Temple's inequality for a well between two plateaus

(a) A particle on the line has H = −d²/dx² + V with V = 20 tanh⁴x − 9 tanh²x − (1/4) tanh x (ħ²/2m = 1). E₀ is its lowest energy. Enclose E₀ from the mean and variance of H in simple states, with a proved bound on the next level.
(b) As in (a), with V = 20 tanh⁴x − 9 tanh²x − 2 tanh x.
(c) As in (a), with V = 20 tanh⁴x − 9 tanh²x − 4 tanh x.

Bounds are rounded outwards (lower ones down, upper ones up), ρ is rounded down, and energy variances are rounded up. Gaps and percentages come from the rounded numbers as printed.

(a) Put t = tanh x ∈ (−1, 1), so that t′ = 1 − t² and V = 20t⁴ − 9t² − t/4, which tends to 45/4 on the left and 43/4 on the right.

Let E₁ be the bottom of the rest of the spectrum. The Rosen–Morse potential V₀ = 35t²/4 − t/4 has levels eₙ = 35/4 − (5/2 − n)² − (1/64)/(5/2 − n)² while 5/2 − n > √2/4, and a continuum from 17/2. Since
  V − V₀ + 79/20 = 20t⁴ − 71t²/4 + 79/20 = 20(t² − 71/160)² + 3/256 ≥ 0
min–max gives E₁ ≥ 935/144 − 79/20 = 1831/720.

If E₁ ≥ ρ, then (H − E₀)(H − ρ) ≥ 0, so a state of mean energy η < ρ and variance σ² gives Temple's bounds η − σ²/(ρ − η) ≤ E₀ ≤ η. Take ρ = 5/2.

For ψ = φ = sech²x, (H − 2)ψ = (20t⁴ − 15t² − t/4)φ. Averaging over the normalized φ², (n + 4)⟨tⁿ⁺¹⟩ = n⟨tⁿ⁻¹⟩, so ⟨t⟩ = 0, ⟨t²⟩ = 1/5, ⟨t³⟩ = 0, ⟨t⁴⟩ = 3/35, ⟨t⁵⟩ = 0, ⟨t⁶⟩ = 1/21 and ⟨t⁸⟩ = 1/33. Then
  (ψ, (H − 2)ψ) = ⟨20t⁴ − 15t² − t/4⟩ = 12/7 − 3 = −9/7
  ‖(H − 2)ψ‖² = ⟨400t⁸ − 600t⁶ − 10t⁵ + 225t⁴ + 15t³/2 + t²/16⟩ = 400/33 − 200/7 + 135/7 + 1/80 = 52631/18480
so η = 2 − 9/7 = 5/7 and σ² = 52631/18480 − (9/7)² < 1.2. Thus E₀ ≥ 5/7 − 1.2/(5/2 − 5/7) = 37/875 > 0.04.

So 0.04 ≤ E₀ ≤ 0.72, a gap of 39% of the zero-point energy (1.76). Numerically (uncertified) E₀ ≈ 0.632. On the same scale the lower bound misses it by 34%, and the upper by 5.0%. By Eckart's inequality this state has a squared overlap of at least (ρ − η)/(ρ − E₀) ≥ (25/14)/(5/2 − 0.04) ≥ 0.72 with the true one.

(b) Put t = tanh x ∈ (−1, 1), so that t′ = 1 − t² and V = 20t⁴ − 9t² − 2t, which tends to 13 on the left and 9 on the right.

The Rosen–Morse potential V₀ = 12t² − 2t has levels eₙ = 12 − (3 − n)² − 1/(3 − n)² while 3 − n > 1, and a continuum from 10. Since
  V − V₀ + 441/80 = 20t⁴ − 21t² + 441/80 = 20(t² − 21/40)² ≥ 0
min–max gives E₁ ≥ 31/4 − 441/80 = 179/80.

Take ρ = 11/5.

For ψ = φ = e^(x/2) sech²x, (H − 7/4)ψ = (20t⁴ − 15t²)φ. Averaging over the normalized φ², (n + 4)⟨tⁿ⁺¹⟩ = n⟨tⁿ⁻¹⟩ + ⟨tⁿ⟩, so ⟨t²⟩ = 1/4, ⟨t⁴⟩ = 1/8, ⟨t⁶⟩ = 5/64 and ⟨t⁸⟩ = 7/128. Then
  (ψ, (H − 7/4)ψ) = ⟨20t⁴ − 15t²⟩ = 5/2 − 15/4 = −5/4
  ‖(H − 7/4)ψ‖² = ⟨400t⁸ − 600t⁶ + 225t⁴⟩ = 175/8 − 375/8 + 225/8 = 25/8
so η = 7/4 − 5/4 = 1/2 and σ² = 25/8 − (5/4)² = 25/16. Thus E₀ ≥ 1/2 − (25/16)/(11/5 − 1/2) = −57/136 > −0.42.

So −0.42 ≤ E₀ ≤ 0.50, a gap of 39% of the zero-point energy (2.38). Numerically (uncertified) E₀ ≈ 0.368. On the same scale the lower bound misses it by 33%, and the upper by 5.5%. By Eckart's inequality this state has a squared overlap of at least (ρ − η)/(ρ − E₀) ≥ (17/10)/(11/5 + 0.42) ≥ 0.64 with the true one.

(c) Put t = tanh x ∈ (−1, 1), so that t′ = 1 − t² and V = 20t⁴ − 9t² − 4t, which tends to 15 on the left and 7 on the right.

The Rosen–Morse potential V₀ = 12t² − 4t has levels eₙ = 12 − (3 − n)² − 4/(3 − n)² while 3 − n > √2, and a continuum from 8. Since
  V − V₀ + 441/80 = 20t⁴ − 21t² + 441/80 = 20(t² − 21/40)² ≥ 0
min–max gives E₁ ≥ 7 − 441/80 = 119/80.

Take ρ = 23/16.

For ψ = φ = e^(3x/2) sech³x, (H − 3/4)ψ = (20t⁴ − 21t² + 5t)φ. Averaging over the normalized φ², (n + 6)⟨tⁿ⁺¹⟩ = n⟨tⁿ⁻¹⟩ + 3⟨tⁿ⟩, so ⟨t⟩ = 1/2, ⟨t²⟩ = 5/14, ⟨t³⟩ = 29/112, ⟨t⁴⟩ = 23/112, ⟨t⁵⟩ = 37/224, ⟨t⁶⟩ = 31/224 and ⟨t⁸⟩ = 13/128. Then
  (ψ, (H − 3/4)ψ) = ⟨20t⁴ − 21t² + 5t⟩ = 115/28 − 15/2 + 5/2 = −25/28
  ‖(H − 3/4)ψ‖² = ⟨400t⁸ − 840t⁶ + 200t⁵ + 441t⁴ − 210t³ + 25t²⟩ = 325/8 − 465/4 + 925/28 + 1449/16 − 435/8 + 125/14 = 283/112
so η = 3/4 − 25/28 = −1/7 and σ² = 283/112 − (25/28)² = 339/196. Thus E₀ ≥ −1/7 − (339/196)/(23/16 + 1/7) = −73/59 > −1.24.

So −1.24 ≤ E₀ ≤ −0.14, a gap of 40% of the zero-point energy (2.76). Numerically (uncertified) E₀ ≈ −0.331. On the same scale the lower bound misses it by 33%, and the upper by 6.9%. By Eckart's inequality this state has a squared overlap of at least (ρ − η)/(ρ − E₀) ≥ (177/112)/(23/16 + 1.24) ≥ 0.59 with the true one.